Weighted Anderson clusters for the spin-(½, ½, 5/2) Heisenberg chain of edge-sharing pentagons

Each cell n ∈ ℤ has spins aₙ, bₙ and cₙ of lengths ½, ½ and 5/2 (ħ = 1), and

H = Σₙ [aₙ·bₙ₊₁ + 0.5 (bₙ·cₙ + cₙ·aₙ₊₁) + aₙ·bₙ].

Bound the ground-state energy per cell, e, by sharing each coupling among its copies in a finite cluster, equally and then optimally.

Gaps come from the printed, rounded bounds.

If the translates of K add up to H, then e is at least K's lowest level. All bounds are verified and rounded outwards. On the consecutive sites a₁, b₁, c₁, a₂, b₂ (written a₁…b₂), equal shares give

K = a₁·b₂ + (1/2) (b₁·c₁ + c₁·a₂ + a₁·b₁ + a₂·b₂).

For total spin 3/2, with a₁ + b₁, a₁ + b₁ + c₁ and a₁ + b₁ + c₁ + a₂ of lengths (1, 3/2, 1), (1, 3/2, 2), (0, 5/2, 2) or (1, 5/2, 2), the matrix is [[−29/16, 7√15/80, √6/8, −√210/40], [7√15/80, −3/16, −√10/40, √14/8], [√6/8, −√10/40, −9/8, 7√35/40], [−√210/40, √14/8, 7√35/40, −7/8]]. The sectors of K begin at −1.25 for total spin ½ (1 multiplet), −(9 + 5√5)/8 ≈ −2.523 for 3/2 (4), −1.774 for 5/2 (6), −0.214 for 7/2 (4) and 1.75 for 9/2 (1). So e ≥ −2.523.

On a₁…c₂, equal shares give

K = a₁·b₂ + (1/4) (b₁·c₁ + b₂·c₂) + (1/2) (c₁·a₂ + a₁·b₁ + a₂·b₂).

The lowest sectors of K begin at −2.219 for total spin 1 (14 multiplets), −2.231 for 2 (16), −2.242 for 3 (16) and −2.247 for 4 (15). So e ≥ −2.247.

The lowest multiplet has ⟨b₁·c₁⟩ = −1.66 and ⟨b₂·c₂⟩ = −1.12; ⟨a₁·b₁⟩ = −0.23 and ⟨a₂·b₂⟩ = 0.04. To first order, moving part of a positive coupling to a copy with a higher mean raises the level. Optimizing and rounding gives

K = a₁·b₂ + 0.1 b₁·c₁ + 0.4 b₂·c₂ + 0.5 c₁·a₂ + 0.4 a₁·b₁ + 0.6 a₂·b₂.

The lowest sectors of K begin at −2.183 for total spin 1, −2.193 for 2, −2.189 for 3 and −2.167 for 4. So e ≥ −2.193. This cluster's −2.191 in the table below uses the shares before rounding.

Matrix-product states of bond dimension χ give e ≤ −1.929 (χ = 2), −1.993 (χ = 4), −2.005 (χ = 8), −2.012 (χ = 16), −2.015 (χ = 32) and −2.016 (χ = 48). For 8 of the 13 clusters tried, picked by their results, the table has the lower bound with equal shares, that level's total spin, and the bound with optimized shares. A gap is the distance to −2.016 as a fraction of |e| ≈ 2.016.

cluster | spins | states | equal shares | total spin | gap | optimized | gap | time
a₁…b₂ | 5 | 96 | −2.523 | 3/2 | 25% | −2.523 | 25% | 0.01 s
a₁…c₂ | 6 | 576 | −2.247 | 4 | 11% | −2.191 | 8.7% | 0.05 s
a₁…a₃ | 7 | 1152 | −2.251 | 7/2 | 12% | −2.189 | 8.6% | 0.08 s
b₁…b₃ | 7 | 1152 | −2.251 | 7/2 | 12% | −2.189 | 8.6% | 0.09 s
c₁…c₃ | 7 | 3456 | −2.133 | ½ | 5.8% | −2.111 | 4.7% | 0.07 s
a₁…b₃ | 8 | 2304 | −2.183 | 4 | 8.3% | −2.083 | 3.3% | 0.3 s
a₁…c₃ | 9 | 13824 | −2.172 | 3/2 | 7.7% | −2.075 | 2.9% | 0.6 s
a₁…a₄ | 10 | 27648 | −2.182 | 2 | 8.2% | −2.074 | 2.9% | 2 s

So −2.074 ≤ e ≤ −2.016. The lower bound comes from the row a₁…a₄, whose shares are listed below. The cluster a₁…a₃, which cuts a₀·b₁, c₀·a₁ on the left and a₂·b₃, a₃·b₄, a₃·b₃ on the right, leaves an optimized gap of 0.173, which is 1.8 times the 0.095 of c₁…c₃, which cuts a₁·b₂, b₁·c₁ on the left and a₃·b₄, c₃·a₄ on the right. On a₁…b₃ optimizing gains 0.100. With the rest kept equal, reweighting aₙ·bₙ₊₁ and aₙ·bₙ alone recovers 59% of the unrounded gain; bₙ·cₙ and cₙ·aₙ₊₁ alone, 11% (separate gains need not add up).

On a₁…a₄, the rounded shares below, listed from left to right, prove e ≥ −2.074. At the optimum, some state of the lowest level gives all copies of a term one mean. The means are uncertified.

term | copies' means at equal shares | new shares | common mean at the optimum | trial state
aₙ·bₙ₊₁ | −0.51, −0.37 | 0.32, 0.68 | −0.314 | −0.274
bₙ·cₙ | −1.61, −1.31, −1.50 | 0.08, 0.25, 0.17 | −1.592 | −1.615
cₙ·aₙ₊₁ | −1.58, −1.67, −1.75 | 0.39, 0.1, 0.01 | −1.613 | −1.615
aₙ·bₙ | −0.30, 0.06, −0.27 | 0.14, 0.57, 0.29 | −0.157 | −0.128

With coupling J on aₙ·bₙ₊₁ and aₙ·bₙ, the cluster a₁…c₂ has these rounded best shares. The upper bounds use χ ≤ 16.

J | equal-share bound | shares of bₙ·cₙ | aₙ·bₙ | e ≥ | e ≤
0.25 | −1.823 | 0.1, 0.4 | 0.1, 0.15 | −1.815 | −1.788
0.5 | −1.938 | 0.1, 0.4 | 0.2, 0.3 | −1.914 | −1.845
1.5 | −2.606 | 0.1, 0.4 | 0.55, 0.95 | −2.536 | −2.238
2 | −2.986 | 0.15, 0.35 | 0.75, 1.25 | −2.916 | −2.506